Charge transfer with three strictly correlated electrons on 8 sites of a simple cubic lattice

A finite lattice model has three electrons, at most one per site. The sites are A (0,1,0), B (0,1,1), C (1,1,1), D (0,2,1), E (1,2,1), F (0,0,2), G (0,1,2), H (1,1,2). The Coulomb pair energy 120/r is rounded to w = 120, 85, 69, 60, 54, 49 at squared distances r² = 1, 2, 3, 4, 5, 6. For 0 ≤ x ≤ 0.9 the mean occupations are ρ = A 0.3, B 0.4, C 1 − x, D 0.1 + x, E 0.4, F 0.2, G 0.2, H 0.4. A plan is a mixture of configurations (lists of occupied sites) with these means, and V(x) is the least mean repulsion of any plan.

The pair energies are
    B   C   D   E  F   G   H
A 120  85  85  69 54  60  54
B     120 120  85 85 120  85
C          85 120 69  85 120
D             120 54  85  69
E                 49  69  85
F                    120  85
G                        120

Lower bounds. For a potential u on the sites, let c be the least of repulsion minus summed u over the 56 configurations. Averaging over a plan gives V(x) ≥ c + Σ u_i ρ_i(x), a line of slope u_D − u_C. Each u below is optimal at the stated x, and a configuration that attains c is in brackets.
1. At x = 0, u = (21, 87, 135, 35, 65, 0, 36, 65) has c = 230 − 192 = 38 (ACG) and Σuρ = 238.8 − 100x, so V ≥ 276.8 − 100x.
2. At x = 0.9, u = (36, 102, 61, 108, 76, 0, 47, 25) has c = 230 − 191 = 39 (ADG) and Σuρ = 173.2 + 47x, so V ≥ 212.2 + 47x.
3. Lines 1 and 2 cross at x ≈ 0.44, where u = (47, 113, 85, 72, 53, 0, 47, 38) has c = 255 − 204 = 51 (ACD) and Σuρ = 197.3 − 13x, so V ≥ 248.3 − 13x.
4. Lines 1 and 3 cross at x ≈ 0.33, where u = (47, 98, 136, 72, 91, 0, 47, 66) has c = 255 − 255 = 0 (ACD) and Σuρ = 268.7 − 64x, so V ≥ 268.7 − 64x.
5. Lines 2 and 3 cross at x ≈ 0.60, where u = (47, 113, 85, 108, 89, 0, 47, 38) has c = 255 − 240 = 15 (ACD) and Σuρ = 215.3 + 23x, so V ≥ 230.3 + 23x.
6. Lines 1 and 4 cross at x ≈ 0.23, where u = (47, 98, 136, 62, 81, 0, 37, 66) has c = 255 − 245 = 10 (ACD) and Σuρ = 261.7 − 74x, so V ≥ 271.7 − 74x.
7. Lines 2 and 5 cross at x ≈ 0.75, where u = (36, 102, 74, 108, 89, 0, 47, 38) has c = 208 − 182 = 26 (ADH) and Σuρ = 196.6 + 34x, so V ≥ 222.6 + 34x.
8. Lines 1 and 6 cross at x ≈ 0.20, where u = (22, 88, 136, 37, 66, 0, 37, 66) has c = 230 − 195 = 35 (ACG) and Σuρ = 241.7 − 99x, so V ≥ 276.7 − 99x.

Upper bounds. At both ends, and wherever the highest line changes, a plan attains it:
x = 0: 0.2 ACH + 0.2 BCE + 0.2 BCH + 0.1 ACG + 0.1 CDF + 0.1 CEF + 0.1 CEG costs 0.2·259 + 0.2·325 + 0.2·325 + 0.1·230 + 0.1·208 + 0.1·238 + 0.1·274 = 276.8.
Lines 1 and 8, x = 0.1: 0.2 ACH + 0.2 BCE + 0.2 CDF + 0.1 ACG + 0.1 BCH + 0.1 BEH + 0.1 CEG costs 0.2·259 + 0.2·325 + 0.2·208 + 0.1·230 + 0.1·325 + 0.1·255 + 0.1·274 = 266.8.
Lines 8 and 6, x = 5/25 = 0.2: 0.2 ACG + 0.2 BCE + 0.2 BEH + 0.2 CDF + 0.1 ACH + 0.1 CDH costs 0.2·230 + 0.2·325 + 0.2·255 + 0.2·208 + 0.1·259 + 0.1·274 = 256.9.
Lines 6 and 4, x = 3/10 = 0.3: 0.3 BEH + 0.2 ACG + 0.2 CDF + 0.1 ACD + 0.1 BCE + 0.1 CDH costs 0.3·255 + 0.2·230 + 0.2·208 + 0.1·255 + 0.1·325 + 0.1·274 = 249.5.
Lines 4 and 3, x = 20.4/51 = 0.4: 0.4 BEH + 0.2 ACD + 0.2 CDF + 0.1 ACG + 0.1 CDG costs 0.4·255 + 0.2·255 + 0.2·208 + 0.1·230 + 0.1·255 = 243.1.
Lines 3 and 5, x = 18/36 = 0.5: 0.3 BEH + 0.2 ACD + 0.2 CDF + 0.1 AEG + 0.1 BDH + 0.1 CDG costs 0.3·255 + 0.2·255 + 0.2·208 + 0.1·198 + 0.1·274 + 0.1·255 = 241.8.
Lines 5 and 7, x = 7.7/11 = 0.7: 0.2 ADH + 0.2 BDE + 0.2 CDF + 0.1 AEG + 0.1 BDH + 0.1 BEH + 0.1 CDG costs 0.2·208 + 0.2·325 + 0.2·208 + 0.1·198 + 0.1·274 + 0.1·255 + 0.1·255 = 246.4.
Lines 7 and 2, x = 10.4/13 = 0.8: 0.2 ADH + 0.2 BDE + 0.2 BDH + 0.1 AEG + 0.1 CDF + 0.1 CDG + 0.1 DEF costs 0.2·208 + 0.2·325 + 0.2·274 + 0.1·198 + 0.1·208 + 0.1·255 + 0.1·223 = 249.8.
x = 0.9: 0.2 ADH + 0.2 BDE + 0.2 BDH + 0.2 DEF + 0.1 ADG + 0.1 CDG costs 0.2·208 + 0.2·325 + 0.2·274 + 0.2·223 + 0.1·230 + 0.1·255 = 254.5.
Mixing neighbouring plans attains it in between, so V is exact throughout. Its greatest sag below its end-to-end chord is 23.79, and relative to that the largest gap was 41% with 2 lines, 16% with 3, 15% with 4, 3.2% with 5, 2.5% with 6 and 0.40% with 7.

At a kink two potentials are optimal, so their difference stops a combination of counts n from fluctuating:
x | slope | in every optimal plan
0.1 | −100 → −99 | n(D) − n(F) = 0
0.2 | −99 → −74 | 5n(AD) + 3n(E) + 2n(B) = 5, and also n(ABD) = 1
0.3 | −74 → −64 | n(DEG) = 1
0.4 | −64 → −13 | 15n(B) − 28n(H) − 38n(E) − 51n(C) = −51, and also n(BC) = 1
0.5 | −13 → 23 | n(DE) = 1
0.7 | 23 → 34 | n(ABC) = 1
0.8 | 34 → 47 | n(CEH) = 1
For any bias b between −64 and −13, V(x) − bx is least at x = 0.4.